Three-index conditions on a few orbitals: the thiopyrylium ion (C₅H₅S⁺) with C3–H3 at 1.6 Å, (8e, 8o)

The model geometry is planar C2v, with these bond lengths in Å: C1–C2, C1–C5 1.39; C2–C3, C4–C5 1.37; C3–S, C4–S 1.69; C1–H1 1.08; C2–H2, C5–H5 1.08; C3–H3, C4–H4 1.08. Angles: C5–C1–C2 123°, C3–C2–C1 123°, H2–C2–C1 119°, H3–C3–C2 121°. From there C3–H3 is set to 1.6 Å, the pieces moving rigidly. H is the Coulomb Hamiltonian of 8 electrons in the 8 natural orbitals of a ¹A′ CASSCF/6-31G solution, with 21 inner orbitals (18 a′, 3 a″) kept full. This finite model is defined by its integrals in double precision, and its lower bounds say nothing about the continuum.

Orbitals (Cs labels; main atomic weights):
1 (a′): σ(C2–C3); C2 2p 39%, C3 2s 30%, C3 2p 19%
2 (a′): σ(C3–S); S 3p 49%, C3 2p 35%
3 (a″): π(C2–C3, C3–S); C3 2p 45%, C2 2p 36%
4 (a′): σ(C3–H3); C3 2p 44%, H3 1s 42%
5 (a′): σ*(C3–H3); H3 1s 56%, C3 2p 27%
6 (a″): π*(C2–C3, C3–S); C3 2p 52%, C2 2p 26%
7 (a′): σ*(C3–S); S 3p 38%, C3 2p 35%
8 (a′): σ*(C2–C3); C2 2p 28%, C3 2p 27%, C2 2s 21%

The determinant Φ with occupations |22220000⟩ lies at −589.2926 hartree. E is H's lowest singlet eigenvalue, in millihartree (mEh) from there, and −E will be called the correlation energy. On which orbitals must T1 and T2′ be imposed to mend the DQG lower bound?

Energy bounds are rounded outwards (lower ones down, upper ones up). The gaps and percentages that follow come from the printed numbers.

⟨H⟩ is linear in the one- and two-electron density matrices (the moments), so its minimum under conditions that every state obeys is a lower bound, here certified in interval arithmetic. The minimizing moments are called the optimum. With annihilators a, occupations n = a†a and their total N, ⟨B†B⟩ ≥ 0 for any linear combination B of monomials aa (D), a†a† (Q) or a†a (G). For aaa (T1) or a†aa (T2), the three-electron terms cancel in ⟨B†B + BB†⟩ ≥ 0. T2′ is ⟨B†B + CC†⟩ ≥ 0, where C is of type a†aa and B adds single annihilators to it. The moments are spin-invariant, and obey the sum rules ⟨X(N − 8)⟩ = ⟨XS_z⟩ = 0 for X = 1 or a†a.

Full CI (924 ¹A′ functions) gives a state Ψ with the leading weights |22220000⟩ 0.918, |22202000⟩ 0.032, |22020200⟩ 0.014, |12120101⟩ 0.0060, |20220020⟩ 0.0059, |22111100⟩ 0.0050 and occupations 1.982, 1.975, 1.951, 1.923, 0.077, 0.051, 0.024, 0.018. Ψ proves E ≤ −114.200 and is numerically exact, so a lower bound's gap to that is its own slack. DQG gives E ≥ −131.09 in 0.4 s, a gap of 16.89 mEh, or 15% of the correlation energy.

Restricted to k orbitals, T1 and T2′ are matrices with one row for each operator, or k(2k² − k + 1) spin-adapted rows. The DQG optimum, with (uncertified) occupations 1.975, 1.969, 1.940, 1.918, 0.082, 0.061, 0.031, 0.024, violates them by over 10⁻⁵ on 5 of the 28 pairs, 48 of the 56 triples and 70 of the 70 quadruples of orbitals. An eigenvalue is the least value of a condition's mean square over B with coefficients of norm 1. Each line below adds the conditions on one of the most violated sets to DQG, or on all sets of a size at once, as separate matrices.
orbitals | rows | lowest eigenvalue | E ≥ | DQG gap closed
{2,5} | 14 | −0.0024 | −131.06 | 0.2%
{4,7} | 14 | −0.0014 | −131.08 | 0.1%
{1,4,5} | 48 | −0.0035 | −130.86 | 1.4%
{2,5,7} | 48 | −0.0032 | −130.99 | 0.6%
{2,5,8} | 48 | −0.0032 | −131.05 | 0.2%
{3,4,5,6} | 116 | −0.0095 | −130.17 | 5.4%
{2,4,5,7} | 116 | −0.0069 | −129.75 | 7.9%
{1,4,5,8} | 116 | −0.0064 | −129.66 | 8.5%
{1,2,7,8} | 116 | −0.0062 | −130.07 | 6.0%
all pairs | 392 | – | −131.02 | 0.4%
all triples | 2688 | – | −130.06 | 6.1%
all quadruples | 8120 | – | −125.68 | 32%

Now grow the best of those quadruples, 1 [σ(C2–C3)], 4 [σ(C3–H3)], 5 [σ*(C3–H3)] and 8 [σ*(C2–C3)], by adding each time the orbital that exposes the lowest eigenvalue. The DQG optimum violates T1 on the set. Take B₁ = a₄↓a₄↑a₁↑, B₂ = a₅↓a₅↑a₁↑ and B₃ = a₈↑a₅↓a₄↑ (braces are anticommutators).
rounded mean of | Ψ | DQG
{B₁†, B₁} = n₁↑n₄↑n₄↓ + (1−n₁↑)(1−n₄↑)(1−n₄↓) = 1 − n₁↑ − n₄↑ − n₄↓ + n₁↑n₄↑ + n₁↑n₄↓ + n₄↑n₄↓ | 0.9487 | 0.9576
{B₂†, B₂} = n₁↑n₅↑n₅↓ + (1−n₁↑)(1−n₅↑)(1−n₅↓) | 0.0408 | 0.0384
{B₃†, B₃} = n₄↑n₅↓n₈↑ + (1−n₄↑)(1−n₅↓)(1−n₈↑) | 0.0041 | 0.0023
{B₁†, B₂} = [n₁↑ + (1−n₁↑)]a†₄↑a†₄↓a₅↓a₅↑ = a†₄↑a†₄↓a₅↓a₅↑ | −0.1779 | −0.1879
{B₁†, B₃} = −[n₄↑ + (1−n₄↑)]a†₁↑a†₄↓a₈↑a₅↓ = −a†₁↑a†₄↓a₈↑a₅↓ | 0.0172 | 0.0161
{B₂†, B₃} = −[n₅↓ + (1−n₅↓)]a†₁↑a†₅↑a₈↑a₄↑ = −a†₁↑a†₅↑a₈↑a₄↑ | −0.0068 | −0.0074
For B = B₁ + 5B₂ + 5B₃, the last column gives ⟨B†B + BB†⟩ = 0.9576 + 25×0.0384 + 25×0.0023 − 10×0.1879 + 10×0.0161 − 50×0.0074 = −0.1129, against 0.1242 in Ψ.
The DQG optimum violates T2′ on the set. Take B₁ = a†₅↓a₄↑a₁↑, B₂ = a†₄↓a₅↑a₁↑ and B₃ = a†₄↓a₈↑a₄↑.
rounded mean of | Ψ | DQG
{B₁†, B₁} = n₁↑n₄↑(1−n₅↓) + (1−n₁↑)(1−n₄↑)n₅↓ = n₅↓ + n₁↑n₄↑ − n₁↑n₅↓ − n₄↑n₅↓ | 0.9497 | 0.9574
{B₂†, B₂} = n₁↑(1−n₄↓)n₅↑ + (1−n₁↑)n₄↓(1−n₅↑) | 0.0418 | 0.0392
{B₃†, B₃} = n₄↑(1−n₄↓)n₈↑ + (1−n₄↑)n₄↓(1−n₈↑) | 0.0050 | 0.0019
{B₁†, B₂} = −[n₁↑ + (1−n₁↑)]a†₄↑a†₄↓a₅↓a₅↑ = −a†₄↑a†₄↓a₅↓a₅↑ | 0.1779 | 0.1879
{B₁†, B₃} = −[n₄↑ + (1−n₄↑)]a†₁↑a†₄↓a₈↑a₅↓ = −a†₁↑a†₄↓a₈↑a₅↓ | 0.0172 | 0.0161
{B₂†, B₃} = [(1−n₄↓) + n₄↓]a†₁↑a†₅↑a₈↑a₄↑ = a†₁↑a†₅↑a₈↑a₄↑ | 0.0068 | 0.0074
For B = B₁ − 5B₂ + 5B₃, the last column gives ⟨B†B + BB†⟩ = 0.9574 + 25×0.0392 + 25×0.0019 − 10×0.1879 + 10×0.0161 − 50×0.0074 = −0.1031, against 0.1727 in Ψ. With 116 rows on {1,4,5,8} (0.5 s), E ≥ −129.66: 8.5% of the DQG gap is closed.

Adding orbital 2, 3, 6 or 7 would expose an eigenvalue of −0.0067, −0.0016, −0.0028 or −0.0070, so 7 [σ*(C3–S)] is next. The previous optimum violates T1 on the enlarged set. Take B₁ = a₇↓a₅↑a₄↑ and B₂ = a₇↑a₅↑a₄↓.
rounded mean of | Ψ | optimum
{B₁†, B₁} = n₄↑n₅↑n₇↓ + (1−n₄↑)(1−n₅↑)(1−n₇↓) = 1 − n₄↑ − n₅↑ − n₇↓ + n₄↑n₅↑ + n₄↑n₇↓ + n₅↑n₇↓ | 0.0024 | 0.0009
{B₂†, B₂} = n₄↓n₅↑n₇↑ + (1−n₄↓)(1−n₅↑)(1−n₇↑) | 0.0032 | 0.0008
{B₁†, B₂} = [n₅↑ + (1−n₅↑)]a†₄↑a†₇↓a₇↑a₄↓ = a†₄↑a†₇↓a₇↑a₄↓ | 0.0003 | 0.0016
In the last column the cross term's size exceeds the Cauchy–Schwarz limit √(0.0009×0.0008) = 0.0008. For B = B₁ − B₂, ⟨B†B + BB†⟩ = 0.0009 + 0.0008 − 2×0.0016 = −0.0015, against 0.0050 in Ψ.
The previous optimum violates T2′ on the enlarged set. Take B₁ = a†₇↑a₅↑a₄↑ and B₂ = a†₇↓a₅↑a₄↓.
rounded mean of | Ψ | optimum
{B₁†, B₁} = n₄↑n₅↑(1−n₇↑) + (1−n₄↑)(1−n₅↑)n₇↑ = n₇↑ + n₄↑n₅↑ − n₄↑n₇↑ − n₅↑n₇↑ | 0.0026 | 0.0008
{B₂†, B₂} = n₄↓n₅↑(1−n₇↓) + (1−n₄↓)(1−n₅↑)n₇↓ | 0.0035 | 0.0007
{B₁†, B₂} = −[n₅↑ + (1−n₅↑)]a†₄↑a†₇↓a₇↑a₄↓ = −a†₄↑a†₇↓a₇↑a₄↓ | −0.0003 | −0.0016
In the last column the cross term's size exceeds the Cauchy–Schwarz limit √(0.0008×0.0007) = 0.0007. For B = B₁ + B₂, ⟨B†B + BB†⟩ = 0.0008 + 0.0007 − 2×0.0016 = −0.0017, against 0.0055 in Ψ. With 230 rows on {1,4,5,7,8} (0.8 s), E ≥ −127.20: 23% of the DQG gap is closed.

Adding orbital 2, 3 or 6 would expose an eigenvalue of −0.0086, −0.0033 or −0.0037, so 2 [σ(C3–S)] is next. The previous optimum violates T1 on the enlarged set. Take B₁ = a₇↑a₅↑a₄↑ and B₂ = a₇↑a₅↑a₂↑.
rounded mean of | Ψ | optimum
{B₁†, B₁} = n₄↑n₅↑n₇↑ + (1−n₄↑)(1−n₅↑)(1−n₇↑) = 1 − n₄↑ − n₅↑ − n₇↑ + n₄↑n₅↑ + n₄↑n₇↑ + n₅↑n₇↑ | 0.0017 | 0.0009
{B₂†, B₂} = n₂↑n₅↑n₇↑ + (1−n₂↑)(1−n₅↑)(1−n₇↑) | 0.0014 | −0.0001
{B₁†, B₂} = [n₅↑n₇↑ − (1−n₅↑)(1−n₇↑)]a†₄↑a₂↑ = −(1 − n₅↑ − n₇↑)a†₄↑a₂↑ | −0.0007 | −0.0020
The last column's −0.0001 for B₂ is already impossible, and the cross term makes it worse. For B = B₁ + B₂, ⟨B†B + BB†⟩ = 0.0009 − 0.0001 − 2×0.0020 = −0.0032, against 0.0017 in Ψ.
The previous optimum violates T2′ on the enlarged set. Take B₁ = a†₄↓a₇↑a₄↑ and B₂ = a†₄↓a₇↑a₂↑.
rounded mean of | Ψ | optimum
{B₁†, B₁} = n₄↑(1−n₄↓)n₇↑ + (1−n₄↑)n₄↓(1−n₇↑) = n₄↓ − n₄↑n₄↓ + n₄↑n₇↑ − n₄↓n₇↑ | 0.0053 | 0.0040
{B₂†, B₂} = n₂↑(1−n₄↓)n₇↑ + (1−n₂↑)n₄↓(1−n₇↑) | 0.0018 | −0.0002
{B₁†, B₂} = [(1−n₄↓)n₇↑ − n₄↓(1−n₇↑)]a†₄↑a₂↑ = −(n₄↓ − n₇↑)a†₄↑a₂↑ | −0.0015 | −0.0031
The last column's −0.0002 for B₂ is already impossible, and the cross term makes it worse. For B = B₁ + B₂, ⟨B†B + BB†⟩ = 0.0040 − 0.0002 − 2×0.0031 = −0.0024, against 0.0041 in Ψ. With 402 rows on {1,2,4,5,7,8} (2.4 s), E ≥ −121.79: 55% of the DQG gap is closed.

Adding orbital 3 or 6 would expose an eigenvalue of −0.0040 or −0.0053, so 6 [π*(C2–C3, C3–S)] is next. With 644 rows on {1,2,4,5,6,7,8} (3.2 s), E ≥ −120.18: 65% of the DQG gap is closed.

Orbital 3 [π(C2–C3, C3–S)] comes last. With 968 rows on {1,2,3,4,5,6,7,8} (6.9 s), E ≥ −114.775: 97% of the DQG gap is closed, and 0.575 mEh (0.50% of the correlation energy) is left.

Leaving one orbital out loses part of the full gain, from DQG to T1 and T2′ on all orbitals:
orbital | occupation in Ψ | E ≥ | share of the full gain lost
1 [σ(C2–C3)] | 1.982 | −123.61 | 54%
2 [σ(C3–S)] | 1.975 | −122.40 | 47%
3 [π(C2–C3, C3–S)] | 1.951 | −120.18 | 33%
4 [σ(C3–H3)] | 1.923 | −122.97 | 50%
5 [σ*(C3–H3)] | 0.077 | −122.67 | 48%
6 [π*(C2–C3, C3–S)] | 0.051 | −120.27 | 34%
7 [σ*(C3–S)] | 0.024 | −121.83 | 43%
8 [σ*(C2–C3)] | 0.018 | −121.60 | 42%

So 6 of the 8 orbitals, with 42% of the rows, bring 57% of what all 8 gain.